Cutting planes from counting electrons and coupling spins: 9 electrons in 7 orbitals of FeClH₃⁻

FeClH₃⁻, tetrahedral at the metal. Bond lengths in Å: Fe–H3, Fe–H4, Fe–H5 1.60. We keep 9 electrons in 7 localized ROHF/def2-SVP orbitals of the doublet, and freeze the other 38. Filled in the mean field: 1 = d(Fe), 2 = σ(Fe–H3), 3 = σ(Fe–H4), 4 = σ(Fe–H5). Half filled: 5 = d′(Fe). Empty: 6 = d′′(Fe), 7 = σ*(Fe–H4).

H = Σ h_pq E_pq + ½ Σ (pq|rs)(E_pq E_rs − δ_qr E_ps), where E_pq = a_p†a_q + b_p†b_q, and a and b annihilate up and down electrons. Our bounds are for this finite model, defined by these rounded integrals, with h_pq = h_qp, (pq|rs) = (qp|rs) = (rs|pq) and all others zero. Repulsion integrals under 12 were replaced by their mean field. All energies are in millihartree.
h11 = −4574, h22 = −2942, h33 = −2936, h44 = −2942, h55 = −4415, h66 = −4067, h77 = −4013, h12 = 4, h13 = −8, h14 = 4, h17 = 14, h23 = 26, h24 = 28, h25 = −118, h26 = −552, h27 = 309, h34 = 26, h35 = −132, h37 = −624, h45 = −118, h46 = 552, h47 = 309, h57 = −10
(11|11) = 935, (11|22) = 393, (11|33) = 390, (11|44) = 393, (11|55) = 849, (11|66) = 779, (11|77) = 759, (22|22) = 549, (22|33) = 242, (22|44) = 242, (22|55) = 382, (22|66) = 393, (22|77) = 366, (33|33) = 549, (33|44) = 242, (33|55) = 382, (33|66) = 353, (33|77) = 408, (44|44) = 549, (44|55) = 382, (44|66) = 393, (44|77) = 366, (55|55) = 895, (55|66) = 744, (55|77) = 744, (66|66) = 729, (66|77) = 669, (77|77) = 729
(15|15) = 32, (16|16) = 20, (17|17) = 30, (26|26) = 59, (27|27) = 22, (37|37) = 78, (46|46) = 59, (47|47) = 22, (56|56) = 27, (57|57) = 27, (67|67) = 30
(11|23) = −17, (11|24) = −19, (11|25) = 38, (11|26) = 142, (11|27) = −77, (11|34) = −17, (11|35) = 46, (11|37) = 158, (11|45) = 38, (11|46) = −142, (11|47) = −77, (11|57) = 12, (22|26) = −36, (22|27) = 20, (22|37) = 49, (22|46) = −44, (22|47) = −22, (22|67) = −23, (33|26) = 41, (33|27) = −27, (33|37) = −42, (33|46) = −41, (33|47) = −27, (44|26) = 44, (44|27) = −22, (44|37) = 49, (44|46) = 36, (44|47) = 20, (44|67) = 23, (55|17) = −14, (55|23) = −17, (55|24) = −17, (55|25) = 41, (55|26) = 134, (55|27) = −77, (55|34) = −17, (55|35) = 41, (55|37) = 155, (55|45) = 41, (55|46) = −134, (55|47) = −77, (66|23) = −15, (66|24) = −19, (66|25) = 33, (66|26) = 120, (66|27) = −62, (66|34) = −15, (66|35) = 35, (66|37) = 132, (66|45) = 33, (66|46) = −120, (66|47) = −62, (77|23) = −17, (77|24) = −13, (77|25) = 35, (77|26) = 112, (77|27) = −72, (77|34) = −17, (77|35) = 32, (77|37) = 136, (77|45) = 35, (77|46) = −112, (77|47) = −72
(25|26) = 13, (26|27) = −31, (26|37) = 31, (26|46) = −29, (26|47) = −14, (27|37) = −20, (27|46) = 14, (35|37) = 15, (37|46) = −31, (37|47) = −20, (45|46) = −13, (46|47) = 31

How far can a lower bound on the energy E of the lowest doublet be raised by linear inequalities that can be derived by hand, with no new matrix conditions? The variational 2-RDM (two-electron reduced density matrix) lower bound, or bootstrap, is a semidefinite program. Its unknowns are the one- and two-body moments (expectation values), and it minimizes ⟨H⟩ under conditions that the true state meets. The moments that it finds, the minimizer, need not be those of any state. They can be taken real, and averaged over spin rotations. For an open shell, averaging over rotations makes the program smaller but the bound weaker. We start with the sum rules ⟨N⟩ = 9, ⟨E_pq N⟩ = 9⟨E_pq⟩ and ⟨S²⟩ = ¾, and with ⟨O†O⟩ ≥ 0 for every O that removes two electrons (the P condition), adds two (Q) or moves one (G). At each step we try several further conditions, and keep the cheapest that gains at least three quarters as much as the best.

For orbital 1, say, n1 = E11, m1 = 2 − n1, q1 = n1 − 1, S1 is its spin, and z1, s1 and d1 project on zero, single and double occupation. A configuration lists the number of electrons in each orbital. The upper bound comes from a trial state, here the lowest doublet eigenvector, at −17101.705. Its main configurations, with their weights rounded down, are 2222100 91.0%, 2211111 0.77%, 2112111 0.77%, 2202102 0.76%, 0222102 0.73%, 0222120 0.59%. Numbers are computed in floating point unless they are called proved. Proved bounds are rounded outwards. Unproved energies and gains can be off by 1 in their last digit, as we round them so that they add up. Working uses the printed numbers, an expectation value given without working uses the unrounded moments, and a 0 may be a small number rounded.

Step 1. P, Q and G give −17109.964, which leaves a gap of 8.259. We show a few of the moments, rounded, in units of 10⁻⁴. We mostly pick ones that differ a lot from the trial state's, or that a test below depends on.
moment | meaning | trial state | minimizer
d6 | d′′(Fe) doubly occupied | 230 | 399
d7 | σ*(Fe–H4) doubly occupied | 236 | 410
z3 | σ(Fe–H4) empty | 93 | 138
S3·S5 | spin correlation of σ(Fe–H4) and d′(Fe) | −16 | −287
S5·S6 | spin correlation of d′(Fe) and d′′(Fe) | 25 | 291
S5·S7 | spin correlation of d′(Fe) and σ*(Fe–H4) | 21 | 242
E73² | a pair from σ(Fe–H4) to σ*(Fe–H4) | −1613 | −2003
Against the trial state, the minimizer changes the terms of H that move no electrons by +16.22. Among the others, it saves most on moving a pair from σ(Fe–H4) to σ*(Fe–H4) (−3.04), then a pair from d(Fe) to σ*(Fe–H4) (−2.84), then an electron from σ(Fe–H4) to σ*(Fe–H4) (−2.46).

To find the numbered tests, we scan thousands of simple inequalities at the minimizer, and pick a few that it breaks, favouring short ones with a large estimated gain. For contrast, we sometimes add one that it meets.

(1) The spin of d′(Fe) can couple to d′′(Fe) only while that holds one electron, and S5·S6 is −¾ in a singlet and ¼ in a triplet. So S5·S6 ≤ ¼ s6.
⟨¼ s6 − S5·S6⟩ = ¼(461) − 291 ≈ −176, which is impossible. The trial state gives 72. Mixing in 176/248 ≈ 71% of the trial state would repair it, so alone it can close at most that much of the gap.

(2) While σ(Fe–H4) holds one electron, the other orbitals have spin 0 or 1, to make ½ in all. Then S3·S = ½(S² + S3² − (S − S3)²) is ¾ or −¼. So S3·S ≥ −¼ s3.
⟨S3·S⟩ = ⟨¾ s3 + S1·S3 + S2·S3 + S3·S4 + S3·S5 + S3·S6 + S3·S7⟩ = ¾(347) + (−54) + (−23) + (−23) + (−287) + (−34) + (−162) ≈ −323
⟨¼ s3 + S3·S⟩ = ¼(347) + (−323) ≈ −236, which is impossible. The trial state gives 55. So alone it can close at most 236/291 ≈ 81% of the gap.

(3) W = S3·S7 − 3 S5·S7 vanishes unless σ*(Fe–H4) has an unpaired electron. If only orbital 3 has one too, W ≥ −¾, and if only 5 has, W ≥ −¾. If both have, W is −½ in the quartet and ½ ± ½√13 in the doublets. So, rounding down, W ≥ −(11/8) s7.
⟨(11/8) s7 + S3·S7 − 3 S5·S7⟩ = (11/8)(396) + (−162) − 3(242) = −343.5, which is impossible. The trial state gives 278. So alone it can close at most 343.5/621.5 ≈ 55% of the gap.

A triangle inequality says that the probabilities of an occupation pattern on three spin orbitals and of its opposite have a nonnegative sum.
A condition's cost is its number of Lagrange multipliers: one for an equation or inequality, and r(r + 1)/2 for each spin block with r rows, which makes 3724 for P, Q and G. Its gain is the rise in the bound when we add it and solve again.
condition | cost | gain
(1) alone | 1 | 0.505
(2) alone | 1 | 0.231
(3) alone | 1 | 0.170
(1), (2) and (3) | 3 | 0.915
(2) for every choice of orbitals | 7 | 0.871
(1) for every choice of orbitals | 42 | 1.091
(3) for every choice of orbitals | 210 | 0.455
all triangle inequalities | 728 | 0.055
We keep (1), (2) and (3), and the gap falls to 7.344.

Step 2.
moment | meaning | trial state | minimizer
m3n7 | holes in σ(Fe–H4) times electrons in σ*(Fe–H4) | 683 | 983
q5n7 | excess electrons in d′(Fe) times electrons in σ*(Fe–H4) | 10 | −259
S2·S5 | spin correlation of σ(Fe–H3) and d′(Fe) | −18 | −227
S5·S7 | spin correlation of d′(Fe) and σ*(Fe–H4) | 21 | 155
E71² | a pair from d(Fe) to σ*(Fe–H4) | −1729 | −2567

(4) An odd number of electrons in σ(Fe–H4) and σ*(Fe–H4) leaves a net spin. With Y = m3 − 2 q5 − n7 + 1 and T = S3 + S7, Y + 2Tz is odd, so its square is at least 1, and averaging over rotations gives 3Y² + 4T² ≥ 3.
⟨Y²⟩ = ⟨5 + 3 m3 − 4 q5 − n7 + 2 z3 − 4 s5 + 2 d7 − 4 m3q5 − 2 m3n7 + 4 q5n7⟩ = 50000 + 3(598) − 4(141) − 1210 + 2(130) − 4(9815) + 2(379) − 4(−53) − 2(983) + 4(−259) = 8988
⟨T²⟩ = ⟨¾ s3 + ¾ s7 + 2 S3·S7⟩ = ¾(338) + ¾(453) + 2(−158) ≈ 277
⟨3Y² + 4T² − 3⟩ = 3(8988) + 4(277) − 30000 = −1928, which is impossible. The trial state gives 66.

(5) X = q5 + n7 − m3, the electrons in σ(Fe–H4), d′(Fe) and σ*(Fe–H4) less 3, takes integer values, so X² ≥ X.
⟨X⟩ = ⟨q5 + n7 − m3⟩ = 141 + 1210 − 598 = 753
⟨X²⟩ = ⟨1 + m3 + n7 + 2 z3 − s5 + 2 d7 − 2 m3q5 − 2 m3n7 + 2 q5n7⟩ = 10000 + 598 + 1210 + 2(130) − 9815 + 2(379) − 2(−53) − 2(983) + 2(−259) = 633
⟨½X(X − 1)⟩ = ½(633) − ½(753) = −60, which is impossible. The trial state gives 101. So alone it can close at most 60/161 ≈ 37% of the gap.

(6) The spin of d′(Fe) can couple to σ*(Fe–H4) only while that holds one electron. So S5·S7 ≤ ¼ s7.
⟨¼ s7 − S5·S7⟩ = ¼(453) − 155 ≈ −42, which is impossible. The trial state gives 71. So alone it can close at most 42/113 ≈ 37% of the gap.

condition | cost | gain
(4) alone | 1 | 0.084
(5) alone | 1 | 0.017
(6) alone | 1 | 0.125
(5) for every choice of orbitals | 35 | 0.017
(6) for every choice of orbitals | 42 | 0.350
(4) for every choice of orbitals | 105 | 0.084
all triangle inequalities | 728 | 0.089
We keep (6) for every choice of orbitals, and the gap falls to 6.994.

Step 3.
moment | meaning | trial state | minimizer
m1 | holes in d(Fe) | 305 | 817
q5 | excess electrons in d′(Fe) | 15 | 144
m1n6 | holes in d(Fe) times electrons in d′′(Fe) | 295 | 998
S4·S5 | spin correlation of σ(Fe–H5) and d′(Fe) | −18 | −195
E73² | a pair from σ(Fe–H4) to σ*(Fe–H4) | −1613 | −1958

(7) An odd number of electrons in d(Fe), σ(Fe–H3), σ(Fe–H5) and d′′(Fe) leaves a net spin. With Y = m1 + m2 + m4 − n6 − 1 and T = S1 + S2 + S4 + S6, Y + 2Tz is odd, so 3Y² + 4T² ≥ 3.
⟨Y²⟩ = ⟨1 − m1 − m2 − m4 + 3 n6 + 2 z1 + 2 z2 + 2 z4 + 2 d6 + 2 m1m2 + 2 m1m4 − 2 m1n6 + 2 m2m4 − 2 m2n6 − 2 m4n6⟩ = 10000 − 817 − 593 − 593 + 3(1267) + 2(265) + 2(132) + 2(132) + 2(320) + 2(142) + 2(142) − 2(998) + 2(163) − 2(815) − 2(815) = 9134
⟨T²⟩ = ⟨¾ s1 + ¾ s2 + ¾ s4 + ¾ s6 + 2 S1·S2 + 2 S1·S4 + 2 S1·S6 + 2 S2·S4 + 2 S2·S6 + 2 S4·S6⟩ = ¾(288) + ¾(329) + ¾(329) + ¾(628) + 2(−78) + 2(−78) + 2(72) + 2(−27) + 2(−145) + 2(−145) = 378.5
⟨3Y² + 4T² − 3⟩ = 3(9134) + 4(378.5) − 30000 = −1084, which is impossible. The trial state gives 37.

(8) While σ(Fe–H5) holds one electron, the other orbitals have spin 0 or 1, to make ½ in all. Then S4·S = ½(S² + S4² − (S − S4)²) is ¾ or −¼. So S4·S ≥ −¼ s4.
⟨S4·S⟩ = ⟨¾ s4 + S1·S4 + S2·S4 + S3·S4 + S4·S5 + S4·S6 + S4·S7⟩ = ¾(329) + (−78) + (−27) + (−25) + (−195) + (−145) + (−39) ≈ −262
⟨¼ s4 + S4·S⟩ = ¼(329) + (−262) ≈ −180, which is impossible. The trial state gives 56. So alone it can close at most 180/236 ≈ 76% of the gap.

(9) An orbital that is empty or doubly occupied acts as a spin ½ (Anderson's pseudospin), which adding a pair flips. W = ¼[(n3 − 1)(n5 − 1) + (E35² + E53²)] is a product of the pseudospins of σ(Fe–H4) and d′(Fe). It is ¼ or −¾ if neither is singly occupied, and otherwise 0. So W ≤ ¼(1 − s5).
⟨¼(1 − s5) − W⟩ = ⟨¼ − ¼ q5 − ¼ s5 + ¼ m3q5 − ½ E53²⟩ = 2500 − ¼(144) − ¼(9798) + ¼(−63) − ½(35) = −18.75, which is impossible. The trial state gives 2.8.

condition | cost | gain
(7) alone | 1 | 0.054
(8) alone | 1 | 0.090
(9) alone | 1 | 0.016
(4) alone | 1 | 0.073
(7), (8) and (9) | 3 | 0.174
(8) for every choice of orbitals | 7 | 0.224
(9) for every choice of orbitals | 42 | 0.016
all triangle inequalities | 728 | 0.085
We keep (7), (8) and (9), and the gap falls to 6.820.

Step 4.
moment | meaning | trial state | minimizer
m1 | holes in d(Fe) | 305 | 702
z2 | σ(Fe–H3) empty | 95 | 133
S2·S5 | spin correlation of σ(Fe–H3) and d′(Fe) | −18 | −244
E71² | a pair from d(Fe) to σ*(Fe–H4) | −1729 | −2434
E73² | a pair from σ(Fe–H4) to σ*(Fe–H4) | −1613 | −1955
Against the trial state, the minimizer changes the terms of H that move no electrons by +16.14. Among the others, it saves most on moving a pair from σ(Fe–H4) to σ*(Fe–H4) (−2.67), then a pair from d(Fe) to σ*(Fe–H4) (−2.12), then an electron from σ(Fe–H4) to σ*(Fe–H4) (−1.97).

(10) While σ(Fe–H3) holds one electron, the other orbitals have spin 0 or 1, to make ½ in all. Then S2·S = ½(S² + S2² − (S − S2)²) is ¾ or −¼. So S2·S ≥ −¼ s2.
⟨S2·S⟩ = ⟨¾ s2 + S1·S2 + S2·S3 + S2·S4 + S2·S5 + S2·S6 + S2·S7⟩ = ¾(330) + (−67) + (−25) + (−29) + (−244) + (−143) + (−40) = −300.5
⟨¼ s2 + S2·S⟩ = ¼(330) + (−300.5) = −218, which is impossible. The trial state gives 56. So alone it can close at most 218/274 ≈ 80% of the gap.

(11) The spin of σ(Fe–H3) can't pair fully with d′(Fe) and d′′(Fe) at once. They have spin j ≤ 1, and its product with a spin ½ is at least −(j + 1)/2. So S2·(S5 + S6) ≥ −s2.
⟨s2 + S2·S5 + S2·S6⟩ = 330 + (−244) + (−143) = −57, which is impossible. The trial state gives 134. So alone it can close at most 57/191 ≈ 30% of the gap.

(12) Let T = S1 + S2 + S5, the spin of d(Fe), σ(Fe–H3) and d′(Fe), and X = s5 − s1 − s2. If just 5 is singly occupied, X = 1 and a spin is left over, so T² ≥ ¾. Otherwise X ≤ 0. So T² ≥ ¾X.
⟨T² − ¾X⟩ = ⟨(3/2) s1 + (3/2) s2 + 2 S1·S2 + 2 S1·S5 + 2 S2·S5⟩ = (3/2)(161) + (3/2)(330) + 2(−67) + 2(40) + 2(−244) = 194.5, so it holds. The trial state gives 383.

condition | cost | gain
(10) alone | 1 | 0.156
(11) alone | 1 | 0.016
(4) alone | 1 | 0.006
(10) for every choice of orbitals | 7 | 0.156
(11) for every choice of orbitals | 105 | 0.016
(12) for every choice of orbitals | 105 | 0.000
all triangle inequalities | 728 | 0.014
We keep (10) alone, and the gap falls to 6.664.

One more scan finds no promising inequality that differs much from the earlier tests, so we stop.

Erdahl's T1 condition is ⟨O†O + OO†⟩ ≥ 0 for any sum O of products of three annihilators. The three-body terms cancel. T2 is like T1, but for products of a creator followed by two annihilators. T2′ extends T2 by letting each of its two squares add its own single annihilators, on any of the same orbitals, to O.
These four additions cost 49, and close 19% of the gap. Leaving out each addition in turn would lose 0.250, 0.253, 0.240 and 0.156. For comparison, P, Q and G would leave 5.319 with all of T1 at a cost of 6958, or 0.914 with all of T2′ at a cost of 74781. On top of all of T2′, our inequalities would add next to nothing.

For the member of the multiplet with Sz = S, which S₊ annihilates, instead of the average over rotations, P, Q and G alone would cost 10675 and leave an energy gap of 4.387.

For the conditions that we kept, the Lagrange multipliers write H as a constant plus terms with nonnegative expectation values (a sum-of-squares certificate, too long to print). Rounding them and the trial state, checking in exact arithmetic and rounding the result outwards proves −17108.369 ≤ E ≤ −17101.704.
Evaluating the certificate in the trial state shows where the remaining gap is, rounded so as to add up: 0.605 in P, 2.719 in Q, 2.668 in G, 0.222 in (1), (2) and (3), 0.279 in (6) for every choice of orbitals, 0.090 in (7), (8) and (9) and 0.081 in (10).